The hyperfine ground state of an organic radical with 15 nuclei

A spin 1/2, S₁, has H = Σ A S₁·I (model values, MHz) with 2 × ¹⁴N (I = 1, A = 50), 4 × ¹³C (I = 1/2, A = 40), 2 × ¹³C (I = 1/2, A = 20), 1 × ¹H (I = 1/2, A = 8), 2 × ¹H (I = 1/2, A = 6) and 4 × ²H (I = 1, A = 3). Bound the lowest energy E₀.

Bounds are rounded outwards (lower ones down, upper ones up), term by term in the sums for δ. Errors come from the printed bounds.

E₀ is at least the sum of the minima of H's parts, and for spins a ≤ b a dot product lies between −a(b+1) and ab. Nucleus by nucleus, E₀ ≥ −2×50×(1/2)×(1 + 1) − 4×40×(1/2)×(1/2 + 1) − 2×20×(1/2)×(1/2 + 1) − 8×(1/2)×(1/2 + 1) − 2×6×(1/2)×(1/2 + 1) − 4×3×(1/2)×(1 + 1) = −277.

Call the groups' total spins S₂ to S₇. A star of bonds has no sign problem, so by Perron–Frobenius the ground state has each at its largest size, K = 2×1 = 2 for S₂, 4×1/2 = 2 for S₃, 2×1/2 = 1 for S₄, 1/2 for S₅, 2×1/2 = 1 for S₆ and 4×1 = 4 for S₇. Lieb–Mattis gives its total spin, S = |2 + 2 + 1 + 1/2 + 1 + 4 − 1/2| = 10. The collinear state gives E₀ ≤ −(1/2)×(50×2 + 40×2 + 20×1 + 8×1/2 + 6×1 + 3×4) = −111, and group by group E₀ ≥ −50×(1/2)×(2 + 1) − 40×(1/2)×(2 + 1) − 20×(1/2)×(1 + 1) − 8×(1/2)×(1/2 + 1) − 6×(1/2)×(1 + 1) − 3×(1/2)×(4 + 1) = −174.5.

Slice the couplings into nested layers, each with one coupling to a sum of spins S(…):
  10 S₁·S₂ ≥ −10×(1/2)×(2 + 1) = −15
  20 S₁·S(2,3) ≥ −20×(1/2)×(4 + 1) = −50
  12 S₁·S(2,3,4) ≥ −12×(1/2)×(5 + 1) = −36
  2 S₁·S(2,3,4,5) ≥ −2×(1/2)×(11/2 + 1) = −6.5
  3 S₁·S(2…6) ≥ −3×(1/2)×(13/2 + 1) = −11.25
  3 S₁·S(2…7) ≥ −3×(1/2)×(21/2 + 1) = −17.25
So E₀ ≥ −136.

For spin 1/2 and A > 0 the ground state has every group up and the central spin down, mixed with single flip-flops. Its energy is −ΣAK/2 − δ, where the secular equation reads δ = Σ A²K/(2ΣAK + 2δ − A). Here 2ΣAK = 444 and A²K = 50²×2 = 5000, 40²×2 = 3200, 20²×1 = 400, 8²×1/2 = 32, 6²×1 = 36, 3²×4 = 36. The right side falls with δ, so upper and lower bounds alternate, starting from half the largest A:
  δ ≤ 25 gives δ ≥ 5000/444 + 3200/454 + 400/474 + 32/486 + 36/488 + 36/491 ≥ 11.26 + 7.04 + 0.84 + 0.06 + 0.07 + 0.07 = 19.34
  δ ≥ 19.34 gives δ ≤ 5000/432.68 + 3200/442.68 + 400/462.68 + 32/474.68 + 36/476.68 + 36/479.68 ≤ 11.56 + 7.23 + 0.87 + 0.07 + 0.08 + 0.08 = 19.89
  δ ≤ 19.89 gives δ ≥ 5000/433.78 + 3200/443.78 + 400/463.78 + 32/475.78 + 36/477.78 + 36/480.78 ≥ 11.526 + 7.21 + 0.862 + 0.067 + 0.075 + 0.074 = 19.814
  δ ≥ 19.814 gives δ ≤ 5000/433.628 + 3200/443.628 + 400/463.628 + 32/475.628 + 36/477.628 + 36/480.628 ≤ 11.531 + 7.214 + 0.863 + 0.068 + 0.076 + 0.075 = 19.827
So E₀ ≥ −(444/4 + 19.827) = −130.827, and E₀ ≤ −130.814.

From above, couple spins of sizes a and b to c (a ⊗ b → c), step by step. In a coupled state Sᵢ acts as gᵢS(X) (projection theorem), with g = 1 at first. Joining X to Y adds the energy G times the product S(X)·S(Y), where G = Σ A gᵢgⱼ over the bonds between them:
  Align S(2,3,4) to 5: g = 1/5 for spin 1 and 2/5 for spin 2.
  Align S(5,6,7) to 11/2: g = 1/11 for spin 1/2, 2/11 for spin 1 and 8/11 for spin 4.
  S₁ with S(2,3,4), 1/2 ⊗ 5 → 9/2: product (24.75 − 0.75 − 30)/2 = −3, G = 50×(2/5) + 40×(2/5) + 20×(1/5) = 40, energy −120; g scales by (0.75 − 3)/24.75 = −1/11 and 12/11.
  S(1,2,3,4) with S(5,6,7), 9/2 ⊗ 11/2 → 10: product (110 − 24.75 − 35.75)/2 = 24.75, G = 8×(−1/11)×(1/11) + 6×(−1/11)×(2/11) + 3×(−1/11)×(8/11) = −4/11, energy −9.
So E₀ ≤ −120 − 9 = −129, with S = 10.

Diagonalizing 7 states certifies −130.8234 ≤ E₀ ≤ −130.8233 MHz. Measured from the upper end, and relative to the 19.8233 that it gains below the collinear state, the errors are 737% for nuclei, 220% for groups, 26% for layers, 0.019% for δ's lower bound on E₀ and 9.2% for the coupled state. At total Sᶻ = 10, ⟨Sᶻ⟩ ≈ −0.417 for S₁, 1.951 for S₂, 1.970 for S₃, 0.997 for S₄, 0.500 for S₅, 1.000 for S₆ and 4.000 for S₇, which add up to it apart from rounding.